H₂⁺ at a bond length of 15 in a trap, lowest πu state: a lower bound from the local energy, built term by term

An electron moves around two fixed nuclei on the z axis: A, of charge 1, at z = −7.5, and B, of charge 1, at z = 7.5. Its distances are a from A, b from B and r from the origin. A harmonic trap of frequency 0.25 is centred on the origin. E is the lowest level with angular momentum 1 about the z axis. In atomic units, without the constant Coulomb energy between A and B,
  H = −∇²/2 + V, with V = −1/a − 1/b + r²/32.
A large variational calculation gives E ≈ 0.367274 (computed). The task is to prove a lower bound without a basis set.

Use the prolate spheroidal coordinates λ = (a + b)/15 and μ = (a − b)/15, and let p = λ² − μ², so that λ ≥ 1, −1 ≤ μ ≤ 1 and V = 225(−1 + λ² + μ²)/128 − 4λ/(15p). The lowest state is unique and has no nodes beyond those that its symmetry forces, so it is χ times a function of λ and μ that is even in μ, where χ = x + iy. As ∇²χ = 0, ∇²(χf) = χΔf, where Δf = ∇²f + 2∇χ·∇f/χ. Then
  |∇λ|² = 4(λ² − 1)/(225p), |∇μ|² = 4(1 − μ²)/(225p), ∇λ·∇μ = 0, Δλ = 16λ/(225p), Δμ = −16μ/(225p).

The local energy of φ = χ exp(−S) is
  W = Hφ/φ = V + ΔS/2 − |∇S|²/2.
For any state ψ of this form, integration by parts gives ⟨ψ|H − W|ψ⟩ = ∫|∇ψ − ψ∇φ/φ|²/2 ≥ 0, so E ≥ inf W (Barta's inequality). Here S must be finite inside the region. It may have cusps, but no kink across a surface, which would add a delta function to W. W is concave in the coefficients of S, so optimizing them is a convex problem with one constraint for each configuration, and only a few constraints are active. Adding a multiple of f to S changes W at the rate Δf/2 − ∇S·∇f. It can raise the best bound by at most its coefficient times the sum of these rates, weighted by the active constraints' Lagrange multipliers. Limits are for ε → 0⁺. Where W diverges, the constraint is that its leading coefficient is not negative, and the rates are those of that coefficient. The rates use the printed coefficients. Multipliers and optimized values are only computed. The multipliers add up to 1, apart from those where W diverges, and negligible ones are left out. “Proved” means that W ≥ the bound, with its denominators cleared, was verified rigorously for all configurations by Bernstein subdivision. Proved bounds are rounded down, and the gaps and their percentages come from the bounds and E as printed.

Start with S = αλ, for which
  W = −2α²(λ² − 1)/(225p) + 225(−1 + λ² + μ²)/128 + 4(2α − 15)λ/(225p).
With α = 15, E ≥ 0.248 is proved, which leaves a gap of 0.12 to the computed E.
At the optimum, the active constraint is:
  (1) λ = 1.067, μ = 0 (in the midplane): multiplier 1
Constraint (1) lies on μ = 0, where
  W = −2α²(λ² − 1)/(225λ²) + 4(2α − 15)/(225λ) + 225(λ² − 1)/128.

Each new term comes from a scan of simple ones, with constants sized from the variational wave function. Every candidate in turn is added, with all the coefficients roughly optimized, and one is picked by how much of the gap it closes, with a penalty for a long Δf. The other candidates shown are sampled afterwards, favouring those that gain, but leaving out any that beat it or nearly tie. Pairs of the candidates shown are tried too, though some may be skipped. A pair is kept only if it looks clearly better than those tried that include the term picked and have no tiny coefficient. The search also tries dropping a term that it added earlier, or changing any constant in it. These tries are reported only when they are adopted.

Round 1. About 35 candidates are tried for a term βf, including these:
  f = ln(4 + μ) + ln(4 − μ), Δf = (−16μ/(4 + μ) − 4(1 − μ²)/(4 + μ)² + 16μ/(4 − μ) − 4(1 − μ²)/(4 − μ)²)/(225p).
  f = ln(0.1 + λ²μ²), Δf = (8(λ² − μ²)/(0.1 + λ²μ²) + 16(λ²μ⁴ − λ⁴μ²)/(0.1 + λ²μ²)²)/(225p).
  f = ln(4 − μ²), Δf = (8(5μ² − 1)/(4 − μ²) + 16(μ⁴ − μ²)/(4 − μ²)²)/(225p).
  f = μ⁶, Δf = 8(5μ⁴ − 9μ⁶)/(75p).
  f = ln(0.01 + λ²μ²), Δf = (8(λ² − μ²)/(0.01 + λ²μ²) + 16(λ²μ⁴ − λ⁴μ²)/(0.01 + λ²μ²)²)/(225p).
With all the coefficients optimized again:
  f | rate at (1) | best β | bound
  ln(4 + μ) + ln(4 − μ) | −0.00098 | −51 | 0.300
  ln(0.1 + λ²μ²) | 0.18 | 0.49 | 0.310
  ln(4 − μ²) | −0.0039 | −10 | 0.291
  μ⁶ | 0 | no gain (meaning under about 1% of what is left to gain)
  ln(0.01 + λ²μ²) | 1.8 | 0.026 | 0.264
Some of their pairs, including the one that looked best, as βf + γg:
  f | g | best β, γ | bound
  ln(4 + μ) + ln(4 − μ) | ln(0.1 + λ²μ²) | −47, 0.25 | 0.330
  ln(4 − μ²) | ln(0.01 + λ²μ²) | −10, 0.017 | 0.300
  ln(0.1 + λ²μ²) | μ⁶ | 0.49, 0.96 | 0.311
  ln(4 + μ) + ln(4 − μ) | μ⁶ | −100, −1.9 | 0.351
Keep ln(4 + μ) + ln(4 − μ) and μ⁶, so that S = αλ + β(ln(4 + μ) + ln(4 − μ)) + γμ⁶.
With γ = −2, β = −103 and α = 15, E ≥ 0.3505 is proved, which leaves a gap of 0.017.
At the optimum, the active constraints are:
  (1) λ = 1.068, μ = 0 (in the midplane): multiplier 0.8
  (2) λ = 1.069, μ = 0.41 (4.9 from B): multiplier 0.2

Round 2. About 20 candidates are tried for a term δf, including these:
  f = λ², Δf = 8(5λ² − 1)/(225p).
  f = μ⁴, Δf = 16(3μ² − 7μ⁴)/(225p).
  f = μ²/(1 + λ), Δf = −8(6μ² − 1)/(225(1 + λ)(λ² − μ²)).
Two more from the sample are left out, because their weighted sums of rates are unreliable.
With all the coefficients optimized again:
  f | rates at (1), (2) | weighted sum | best δ | bound
  λ² | 0.0031, 0.0025 | 0.0030 | 6.9 | 0.3664
  μ⁴ | 0, −0.011 | −0.0022 | −0.44 | 0.3515
  μ²/(1 + λ) | 0.00754, −0.0298 | 0.000072 | no gain
Keep λ², so that S = αλ + β(ln(4 + μ) + ln(4 − μ)) + γμ⁶ + δλ².
With δ = 6.92, γ = −2, β = −103.67 and α = 0.725, E ≥ 0.36635 is proved, which leaves a gap of 0.00092.
At the optimum, the active constraints are:
  (1) λ = 1.098, μ = 0 (in the midplane): multiplier 0.4797
  (2) λ = 1, μ = 0 (between A and B, in the midplane): W = 8α/225 − β/900 + 16δ/225 − 4/15, multiplier 0.31
  (3) λ = 1.096, μ = 0.41 (5.1 from B): multiplier 0.21
  (4) λ = 1, μ = 0.4 (between A and B, 4.5 from B): multiplier 0.0003
Constraint (4) lies on λ = 1, where
  W = 225μ²/128 + 4γμ⁴/15 + 4(2α + 4δ − 15)/(225(1 − μ²)) − 16γμ⁶/(75(1 − μ²)) − 8βμ/(225(1 − μ²)(4 + μ)) + 8βμ/(225(1 − μ²)(4 − μ)) − 2β/(225(4 + μ)²) − 2β/(225(4 − μ)²) − 2(6γμ⁵ + β/(4 + μ) − β/(4 − μ))²/225.

Round 3. Try other constants in the term ln(4 + μ) + ln(4 − μ), written as ln(1 + k + μ) + ln(1 + k − μ):
  k = 0.5: 0.36390
  k = 1: 0.36515
  k = 10: 0.36674
  k = 20: 0.36678
Keep k = 20, so that S = αλ + β(ln(21 + μ) + ln(21 − μ)) + γμ⁶ + δλ².
With δ = 6.92, γ = −1.1, β = −2868.7 and α = 0.723, E ≥ 0.36677 is proved, which leaves a gap of 0.00050.
At the optimum, the active constraints are:
  (1) λ = 1.098, μ = 0 (in the midplane): multiplier 0.48
  (2) λ = 1, μ = 0 (between A and B, in the midplane): W = 8α/225 − 4β/99225 + 16δ/225 − 4/15, multiplier 0.31
  (3) λ = 1.096, μ = 0.41 (5.1 from B): multiplier 0.21

Round 4. About 13 candidates are tried for a term ηf, including these:
  f = μ²/(0.1 + μ²), Δf = (8(1 − 5μ²)/(0.1 + μ²) + 8(9μ⁴ − 5μ²)/(0.1 + μ²)² + 32(μ⁴ − μ⁶)/(0.1 + μ²)³)/(225p).
  f = μ⁴.
  f = μ⁴/λ, Δf = 8(6μ²/λ − μ⁴/λ³ − 15μ⁴/λ)/(225p).
  f = μ⁴/λ², Δf = 8(2μ²/λ² − μ⁴/λ⁴ − 5μ⁴/λ²)/(75p).
  f = λμ², Δf = 8(λ − 3λμ²)/(225p).
  f = λμ⁴, Δf = 16λ(μ² − 2μ⁴)/(75p).
With all the coefficients optimized again:
  f | rates at (1), (2), (3) | weighted sum | best η | bound
  μ²/(0.1 + μ²) | 0.15, 0.18, −0.13 | 0.10 | 0.0043 | 0.36712
  μ⁴ | 0, 0, −0.010 | −0.0021 | −0.22 | 0.36706
  μ⁴/λ | 0, 0, −0.0088 | −0.0018 | −0.20 | 0.36698
  μ⁴/λ² | 0, 0, −0.0076 | −0.0016 | −0.19 | 0.36693
  λμ² | 0.0162, 0.0178, −0.0676 | −0.00090 | no gain
  λμ⁴ | 0, 0, −0.012 | −0.0025 | −0.22 | 0.36702
Keep μ²/(0.1 + μ²), so that S = αλ + β(ln(21 + μ) + ln(21 − μ)) + γμ⁶ + δλ² + ημ²/(0.1 + μ²).
With η = 0.0043, δ = 6.917, γ = −1, β = −2861.7 and α = 0.728, E ≥ 0.367121 is proved, which leaves a gap of 0.00015.
At the optimum, the active constraints are:
  (1) λ = 1.097, μ = 0.11 (7.4 from B): multiplier 0.52991
  (2) λ = 1, μ = 0.11 (between A and B, 6.7 from B): multiplier 0.31
  (3) λ = 1.097, μ = 0.39 (5.3 from B): multiplier 0.16
  (4) λ = 1.1, μ = 1 (on the axis, 0.75 from B): multiplier 0.00009
Constraint (4) lies on μ = 1, where
  W = 4δ/225 + 225λ²/128 + 2(11β − 14520γ − 400η)/(136125(λ² − 1)) + 4(2α − 15)λ/(225(λ² − 1)) + 16δλ²/(225(λ² − 1)) − 2(α + 2δλ)²/225.

Round 5. About 12 candidates are tried for a term ζf, including these:
  f = μ²/(0.03 + μ²), Δf = (8(1 − 5μ²)/(0.03 + μ²) + 8(9μ⁴ − 5μ²)/(0.03 + μ²)² + 32(μ⁴ − μ⁶)/(0.03 + μ²)³)/(225p).
  f = μ²/(0.3 + λ), Δf = (8(1 − 5μ²)/(0.3 + λ) − 16λμ²/(0.3 + λ)² + 8μ²(λ² − 1)/(0.3 + λ)³)/(225p).
  f = ln(0.03 + λ²μ²), Δf = (8(λ² − μ²)/(0.03 + λ²μ²) + 16(λ²μ⁴ − λ⁴μ²)/(0.03 + λ²μ²)²)/(225p).
  f = λμ⁴.
  f = μ²/(1 + λ).
  f = μ⁴.
  f = μ⁴/λ².
With all the coefficients optimized again:
  f | rates at (1), (2), (3), (4) | weighted sum | best ζ | bound
  μ²/(0.03 + μ²) | −0.13, −0.15, −0.090, −0.0096 | −0.13 | −0.00043 | 0.367166
  μ²/(0.3 + λ) | 0.00681, 0.00843, −0.0357, −0.186 | 0.00049 | no gain
  ln(0.03 + λ²μ²) | −0.016, 0.046, −0.46, −0.52 | −0.068 | −0.00051 | 0.367149
  λμ⁴ | 0.0010, 0.0011, −0.0082, −0.84 | −0.00052 | −0.037 | 0.367128
  μ²/(1 + λ) | 0.0045, 0.0055, −0.024, −0.14 | 0.00024 | no gain
  μ⁴ | 0.00094, 0.0011, −0.0071, −0.68 | −0.00036 | −0.078 | 0.367139
  μ⁴/λ² | 0.00079, 0.0011, −0.0051, −0.38 | −0.000091 | no gain
Keep μ²/(0.03 + μ²), so that S = αλ + β(ln(21 + μ) + ln(21 − μ)) + γμ⁶ + δλ² + ημ²/(0.1 + μ²) + ζμ²/(0.03 + μ²).
With ζ = −0.0004, η = 0.0058, δ = 6.917, γ = −1, β = −2859.8 and α = 0.7277, E ≥ 0.367162 is proved, which leaves a gap of 0.00011.

In all, S = 0.7277λ − 2859.8(ln(21 + μ) + ln(21 − μ)) − μ⁶ + 6.917λ² + 0.0058μ²/(0.1 + μ²) − 0.0004μ²/(0.03 + μ²)
gives E ≥ 0.367162. The gap is 0.094% of the first one. Optimized, all the terms give 0.367166, and leaving out one that was added earlier would give:
  without ln(21 + μ) + ln(21 − μ): 0.321
  without μ⁶: 0.3478
  without λ²: 0.3516
  without μ²/(0.1 + μ²): 0.36698